A ladder of bounds on the lowest ¹A′, ³A′ and ³A″ levels of He₂H³⁺ (isosceles triangle with apex angle 120°, R = 1.25 bohr)

Two electrons move in the continuum around fixed nuclei: He(1) and H are each a distance R from He(2), at an angle of 120°, where R = 1.25. In atomic units Ĥ = h₁ + h₂ + 1/r₁₂, with h = −∇²/2 − 2/r_He(1) − 2/r_He(2) − 1/r_H. Energies omit the nuclear repulsion, 2/1.25 + 4/1.25 + 2/2.165 ≈ 5.724. The point group is Cs, with He(1) at (0.90, 0, 0), He(2) at (−0.31, −0.30, 0) and H at (−1.18, 0.60, 0). In each of the sectors ¹A′ (totally symmetric), ³A′ and ³A″ (transforming like z), the levels are E₀ ≤ E₁ ≤ …, with each multiplet counted once. Enclose E₀.

Bounds are rounded outwards (lower ones and ρ down, upper ones up). Percentage gaps come from the printed numbers.

The simplest bound unites the centres. With the hydrogen-like g_A = −∇²/2 − 5/r_A, h = (2/5)g_He(1) + (2/5)g_He(2) + (1/5)g_H, so dropping the repulsion and filling each g's shells gives at least −25 for singlets (1s²) and −15.625 for triplets (1s 2s). The states of h below −0.94 are counted by the eigenvalues above 1 of its Birman–Schwinger kernel. Expanding that in 1518 Sturmians, with a bound on the rest, shows that eigenvalue number 15 is at most 0.957, so there are only 14: 10×a′ + 4×a″. Gaussian orbitals |i⟩ approximate those, and 8×a′ + 3×a″ more allow for correlation. Bounds on their residuals prove h ≥ Σ eᵢ|i⟩⟨i| − 0.94(1 − P), where P projects on all 25. These are the main ones used below, with their radius about the centre of charge, their mean inverse distance from each kind of centre (which shows where they sit) and their e:

orbital | √⟨r²⟩ | ⟨1/r_He(1)⟩ | ⟨1/r_He(2)⟩ | ⟨1/r_H⟩ | e
1a′ | 0.885 | 1.30 | 1.71 | 0.70 | −4.632
2a′ | 1.18 | 1.62 | 1.24 | 0.70 | −3.430
3a′ | 1.54 | 0.62 | 0.90 | 1.06 | −2.411
1a″ | 1.60 | 0.70 | 0.77 | 0.56 | −2.153
4a′ | 2.0 | 0.61 | 0.76 | 0.63 | −1.898
5a′ | 2.2 | 0.68 | 0.53 | 0.58 | −1.588
2a″ | 2.3 | 0.54 | 0.52 | 0.50 | −1.368
3a″ | 2.6 | 0.44 | 0.47 | 0.42 | −1.227
4a″ | 3.4 | 0.38 | 0.41 | 0.33 | −1.089

¹A′ has 18·19/2 (a′⊗a′) + 7·8/2 (a″⊗a″) = 199 configurations. ³A′ has 18·17/2 (a′⊗a′) + 7·6/2 (a″⊗a″) = 174 configurations. ³A″ has 18·7 (a′⊗a″) = 126 configurations. Without repulsion a configuration has its bare energy, the sum of its e. A state with an electron outside P is only known to lie above −4.632 − 0.94 = −5.572, a ceiling on every bound from these orbitals. Bazley's projection restores part of the repulsion: by Cauchy–Schwarz, 1/r₁₂ is at least the operator that is (Q r₁₂ Q)⁻¹ on a set Q of configurations and 0 elsewhere, so that replacement lowers every level.

Alone in Q, a configuration is lifted by 1/⟨r₁₂⟩, which is less than its true ⟨1/r₁₂⟩, while the others stay at their bare energies. The lowest few are:

sector | configuration | bare | ⟨r₁₂⟩ | bare + 1/⟨r₁₂⟩ | ⟨1/r₁₂⟩
¹A′ | (1a′)² | −4.632 − 4.632 = −9.264 | 1.115 | −8.37 | 1.19
¹A′ | 1a′ 2a′ | −4.632 − 3.430 = −8.062 | 1.038 | −7.10 | 1.31
¹A′ | 1a′ 3a′ | −4.632 − 2.411 = −7.043 | 1.600 | −6.42 | 0.841
¹A′ | (2a′)² | −3.430 − 3.430 = −6.860 | 1.431 | −6.16 | 1.02
³A′ | 1a′ 2a′ | −4.632 − 3.430 = −8.062 | 1.597 | −7.44 | 0.713
³A′ | 1a′ 3a′ | −4.632 − 2.411 = −7.043 | 1.794 | −6.49 | 0.648
³A′ | 1a′ 4a′ | −4.632 − 1.898 = −6.530 | 2.037 | −6.04 | 0.578
³A′ | 1a′ 5a′ | −4.632 − 1.588 = −6.220 | 2.243 | −5.77 | 0.523
³A″ | 1a′ 1a″ | −4.632 − 2.153 = −6.785 | 1.782 | −6.22 | 0.656
³A″ | 1a′ 2a″ | −4.632 − 1.368 = −6.000 | 2.344 | −5.57 | 0.503
³A″ | 1a′ 3a″ | −4.632 − 1.227 = −5.859 | 2.580 | −5.47 | 0.452
³A″ | 1a′ 4a″ | −4.632 − 1.089 = −5.721 | 3.301 | −5.42 | 0.374

With Q made of all configurations of the lowest orbitals (8.3 s in all), each sector's first two levels are bounded as follows:

orbitals | size of Q in ¹A′ | E₀ ≥ | E₁ ≥ | size of Q in ³A′ | E₀ ≥ | E₁ ≥ | size of Q in ³A″ | E₀ ≥ | E₁ ≥
1 | 1 | −8.367 | −8.062 | 0 | −8.062 | −7.043 | 0 | −6.785 | −6.000
2 | 3 | −8.336 | −7.094 | 1 | −7.436 | −7.043 | 0 | −6.785 | −6.000
3 | 6 | −8.324 | −7.092 | 3 | −7.432 | −6.530 | 0 | −6.785 | −6.000
4 | 7 | −8.321 | −7.092 | 3 | −7.432 | −6.530 | 3 | −6.223 | −6.000
6 | 16 | −8.300 | −7.077 | 10 | −7.420 | −6.474 | 5 | −6.217 | −6.000
9 | 31 | −8.297 | −7.054 | 22 | −7.411 | −6.471 | 14 | −6.212 | −5.859
14 | 65 | −8.288 | −7.052 | 51 | −7.408 | −6.459 | 40 | −6.197 | ceiling
19 | 120 | −8.276 | −7.012 | 101 | −7.395 | −6.453 | 70 | −6.193 | ceiling
25 | 199 | −8.234 | −6.968 | 174 | −7.379 | −6.433 | 126 | −6.172 | ceiling

For a normalized ψ of K symmetrized correlated Gaussians, λ = ⟨Ĥ⟩ is an upper bound and r = (Ĥ − λ)ψ is the residual. If λ < ρ ≤ E₁, then (Ĥ − E₀)(Ĥ − ρ) ≥ 0, which gives Temple's E₀ ≥ λ − ‖r‖²/(ρ − λ). Even with half its kinetic energy, h is certified to stay above −6.8. So with T the electrons' kinetic energy and any s > 0, Ĥ + c ≥ (T + s)/2 for c = 13.6 + s/2. Dividing the product by Ĥ + c discounts the residual's short wavelengths, and gives the weighted bound E₀ ≥ λ − μ(ρ + c)/(ρ − λ) for a certified μ ≥ 2⟨r|(T + s)⁻¹|r⟩. Both norms are rounded up far enough to cover the rounding of λ.

¹A′ has ρ = −6.968, s = 2 and c = 14.6:

K | λ | ‖r‖² | μ | Temple's bound | weighted bound | seconds
4 | −8.061 | 8.47 | 0.239 | −15.82 | −9.730 | 0.06
8 | −8.138 | 5.83 | 0.0949 | −13.13 | −8.758 | 0.1
16 | −8.171 | 3.48 | 0.0239 | −11.07 | −8.323 | 0.3
32 | −8.1796 | 1.96 | 0.00527 | −9.80 | −8.2128 | 0.7
64 | −8.18144 | 0.867 | 0.000787 | −8.896 | −8.18639 | 2.0
128 | −8.181702 | 0.372 | 8.06×10⁻⁵ | −8.489 | −8.182209 | 7.9
256 | −8.1817281 | 0.126 | 9.72×10⁻⁶ | −8.286 | −8.1817893 | 26

In the last row ρ − λ = 1.2137281, so the weighted bound subtracts 9.72×10⁻⁶·7.632/1.2137281 ≤ 0.0000612.

³A′ has ρ = −6.433, s = 2 and c = 14.6:

K | λ | ‖r‖² | μ | Temple's bound | weighted bound | seconds
4 | −7.230 | 8.59 | 0.224 | −18.1 | −9.526 | 0.05
8 | −7.315 | 6.52 | 0.0955 | −14.71 | −8.200 | 0.1
16 | −7.351 | 3.96 | 0.0252 | −11.67 | −7.576 | 0.3
32 | −7.3615 | 2.26 | 0.00521 | −9.80 | −7.4074 | 0.6
64 | −7.36347 | 0.929 | 0.000707 | −8.362 | −7.36968 | 1.8
128 | −7.363707 | 0.343 | 8.00×10⁻⁵ | −7.733 | −7.364410 | 6.0
256 | −7.363732 | 0.132 | 1.16×10⁻⁵ | −7.506 | −7.363834 | 27

In the last row ρ − λ = 0.930732, so the weighted bound subtracts 1.16×10⁻⁵·8.167/0.930732 ≤ 0.000102.

³A″ has ρ = −5.572, s = 5 and c = 16.1:

K | λ | ‖r‖² | μ | Temple's bound | weighted bound | seconds
4 | −6.077 | 4.57 | 0.112 | −15.13 | −8.412 | 0.09
8 | −6.133 | 3.18 | 0.0385 | −11.81 | −6.856 | 0.2
16 | −6.153 | 1.95 | 0.0119 | −9.51 | −6.369 | 0.5
32 | −6.1588 | 1.09 | 0.00248 | −8.02 | −6.2033 | 1.1
64 | −6.1599 | 0.522 | 0.000590 | −7.048 | −6.1705 | 3.3
128 | −6.16020 | 0.224 | 0.000114 | −6.542 | −6.16225 | 12
256 | −6.160249 | 0.104 | 2.81×10⁻⁵ | −6.338 | −6.160752 | 40

In the last row ρ − λ = 0.588249, so the weighted bound subtracts 2.81×10⁻⁵·10.528/0.588249 ≤ 0.000503.

Here are the lower bounds together. In brackets is each one's gap to the best upper bound, relative to the ionization energy (the ion's ground energy, from a separate trial function, less this level's upper bound: −4.629 + 8.181 = 3.552 for ¹A′, −4.629 + 7.363 = 2.734 for ³A′, −4.629 + 6.160 = 1.531 for ³A″).

method | ¹A′ | ³A′ | ³A″
united centres | −25 (473%) | −15.625 (302%) | −15.625 (618%)
bare | −9.264 (30%) | −8.062 (26%) | −6.785 (41%)
Bazley, one configuration | −8.367 (5.2%) | −7.436 (2.6%) | −6.224 (4.2%)
Bazley, 25 orbitals | −8.234 (1.5%) | −7.379 (0.56%) | −6.172 (0.77%)
Temple | −8.286 (2.9%) | −7.506 (5.2%) | −6.338 (12%)
weighted | −8.1817893 (0.0017%) | −7.363834 (0.0037%) | −6.160752 (0.033%)
E₀ ∈ | [−8.1817893, −8.1817281] | [−7.363834, −7.363732] | [−6.160752, −6.160249]

³A′ − ¹A′ is in [0.8178941, 0.8180573], and the first row whose bound on ³A′ proves that order is "bare". ³A″ − ¹A′ is in [2.0209761, 2.0215403], and the first row whose bound on ³A″ proves that order is "bare". Adding at least 5.723 for the centres puts ¹A′ above −2.459, at least 1.541 above separated ground-state He⁺ + He⁺ + H⁺ (−2 − 2 = −4). Adding at least 5.723 for the centres puts ³A′ above −1.641, at least 2.359 above separated ground-state He⁺ + He⁺ + H⁺. The lowest triplet is ³A′, as the same methods give ³A″ ≥ −6.160752. The last trial functions have these means, which are not bounds (Σ runs over the electrons, and equivalent centres are averaged):

state | kinetic energy | r₁₂ | 1/r₁₂ | Σ1/r_He(1) | Σ1/r_He(2) | Σ1/r_H
¹A′ | 3.771 | 1.30 | 0.978 | 2.636 | 3.132 | 1.396
³A′ | 4.758 | 1.69 | 0.671 | 2.851 | 2.833 | 1.425
³A″ | 3.088 | 1.98 | 0.587 | 1.942 | 2.359 | 1.233